Anticommutation bounds for the Kitaev–Heisenberg model on a ring of 6 with a dangling site on each vertex

With Pauli matrices X, Y, Z on 12 sites, H is the sum of
3XᵢXⱼ + YᵢYⱼ + ZᵢZⱼ on i–j = 1–2, 3–4, 5–11, 6–12
XᵢXⱼ + 3YᵢYⱼ + ZᵢZⱼ on i–j = 1–6, 2–8, 3–9, 4–5
XᵢXⱼ + YᵢYⱼ + 3ZᵢZⱼ on i–j = 1–7, 2–3, 4–10, 5–6
Bound its lowest eigenvalue E₀.

Bounds, including those on the stars' eigenvalues, are rounded outwards (lower ones down, upper ones up). Percentages come from the printed bounds.

The 36 terms alone give E₀ ≥ −12×3 − 24×1 = −60. If strings P anticommute in pairs, (Σ cP)² = Σ c². Split H into such groups, and add up their minima:
  3X₁X₂ + 3Y₁Y₆ + 3Z₁Z₇ ≥ −√27
  Y₁Y₂ + X₂X₈ ≥ −√2
  Z₁Z₂ + 3Y₂Y₈ + X₂X₃ ≥ −√11
  3X₃X₄ + 3Y₃Y₉ + 3Z₂Z₃ ≥ −√27
  Y₃Y₄ + X₄X₅ + 3Z₄Z₁₀ ≥ −√11
  Z₃Z₄ + X₃X₉ + Y₂Y₃ ≥ −√3
  3X₅X₁₁ + 3Y₄Y₅ + 3Z₅Z₆ ≥ −√27
  Y₅Y₁₁ + Z₄Z₅ + X₅X₆ ≥ −√3
  3X₆X₁₂ + Z₁Z₆ + Y₅Y₆ ≥ −√11
  Z₆Z₁₂ + X₁X₆ ≥ −√2
  the 8 terms left, one by one, ≥ −8
So E₀ ≥ −3×√27 − 2×√2 − 3×√11 − 2×√3 − 8×1 ≥ −39.831.

Halving some terms between two groups does better:
  1.5X₁X₂ + 1.5Y₁Y₆ + 3Z₁Z₇ ≥ −√13.5
  1.5X₁X₂ + 3Y₂Y₈ + 1.5Z₂Z₃ ≥ −√13.5
  0.5Y₁Y₂ + 0.5Z₁Z₆ + X₁X₇ ≥ −√1.5
  0.5Y₁Y₂ + Z₂Z₈ + 0.5X₂X₃ ≥ −√1.5
  0.5Z₁Z₂ + 0.5X₁X₆ + Y₁Y₇ ≥ −√1.5
  0.5Z₁Z₂ + X₂X₈ + 0.5Y₂Y₃ ≥ −√1.5
  1.5X₃X₄ + 3Y₃Y₉ + 1.5Z₂Z₃ ≥ −√13.5
  1.5X₃X₄ + 1.5Y₄Y₅ + 3Z₄Z₁₀ ≥ −√13.5
  0.5Y₃Y₄ + Z₃Z₉ + 0.5X₂X₃ ≥ −√1.5
  0.5Y₃Y₄ + 0.5Z₄Z₅ + X₄X₁₀ ≥ −√1.5
  0.5Z₃Z₄ + X₃X₉ + 0.5Y₂Y₃ ≥ −√1.5
  0.5Z₃Z₄ + 0.5X₄X₅ + Y₄Y₁₀ ≥ −√1.5
  3X₅X₁₁ + 1.5Y₄Y₅ + 1.5Z₅Z₆ ≥ −√13.5
  Y₅Y₁₁ + 0.5Z₄Z₅ + 0.5X₅X₆ ≥ −√1.5
  Z₅Z₁₁ + 0.5X₄X₅ + 0.5Y₅Y₆ ≥ −√1.5
  3X₆X₁₂ + 1.5Y₁Y₆ + 1.5Z₅Z₆ ≥ −√13.5
  Y₆Y₁₂ + 0.5Z₁Z₆ + 0.5X₅X₆ ≥ −√1.5
  Z₆Z₁₂ + 0.5X₁X₆ + 0.5Y₅Y₆ ≥ −√1.5
So E₀ ≥ −6×√13.5 − 12×√1.5 ≥ −36.743.

Or split H into stars, each with half of each of one site's bonds. Their lowest eigenvalues are at least −4.202 for {1…6} and −2.5 for {7…12}, so E₀ ≥ −40.212.

From above, take a stabilizer state with X₅X₁₁ = Y₅Y₁₁ = X₆X₁₂ = Y₆Y₁₂ = X₂X₈ = Y₂Y₈ = X₃X₉ = Y₃Y₉ = X₁X₇ = Y₁Y₇ = X₄X₁₀ = Y₄Y₁₀ = −1. Then Z₅Z₁₁ = −X₅X₁₁·Y₅Y₁₁ = −1, Z₆Z₁₂ = −X₆X₁₂·Y₆Y₁₂ = −1, Z₂Z₈ = −X₂X₈·Y₂Y₈ = −1, Z₃Z₉ = −X₃X₉·Y₃Y₉ = −1, Z₁Z₇ = −X₁X₇·Y₁Y₇ = −1 and Z₄Z₁₀ = −X₄X₁₀·Y₄Y₁₀ = −1. The other 18 terms average 0, as each anticommutes with one of these (X₁X₂ with Y₂Y₈, Y₁Y₂ with X₂X₈, Z₁Z₂ with X₂X₈, X₃X₄ with Y₃Y₉, Y₃Y₄ with X₃X₉, Z₃Z₄ with X₃X₉, X₁X₆ with Y₆Y₁₂, Y₁Y₆ with X₆X₁₂, …). So E₀ ≤ −6×3 − 12×1 = −30.

A Lanczos vector on 4096 states certifies E₀ ≤ −34.69934. Relative to that upper bound, the groups are 5.9% off, the stars 16% and the stabilizer state 14%. A moment bound minimizes ⟨H⟩ requiring only ⟨O†O⟩ ≥ 0, for O in the span of 1 and:
  the 36 single Paulis (108 moments after symmetry): no gain over −60
  the 36 terms, knowing only which anticommute (Lovász): E₀ ≥ −36.743, 5.9% off
  the terms, with their true products (276 moments): E₀ ≥ −36.719, 5.8% off
  + all strings on a site or bond (639 moments, 0.2 s): E₀ ≥ −34.998, 0.86% off
  + products of touching terms (3237 moments, 14 s): E₀ ≥ −34.750, 0.15% off

Uncertified means of each type of term:
term | Lovász | last relaxation | a ground state
XX on 1–2, 3–4, 5–11, … | −0.612 | −0.593 | −0.592
YY on 1–2, 3–4, 5–11, … | −0.612 | −0.553 | −0.551
ZZ on 1–2, 3–4, 5–11, … | −0.612 | −0.555 | −0.553
XX on 1–6, 2–8, 3–9, … | −0.612 | −0.553 | −0.551
YY on 1–6, 2–8, 3–9, … | −0.612 | −0.593 | −0.592
ZZ on 1–6, 2–8, 3–9, … | −0.612 | −0.555 | −0.553
XX on 1–7, 2–3, 4–10, … | −0.612 | −0.568 | −0.566
YY on 1–7, 2–3, 4–10, … | −0.612 | −0.568 | −0.566
ZZ on 1–7, 2–3, 4–10, … | −0.612 | −0.593 | −0.593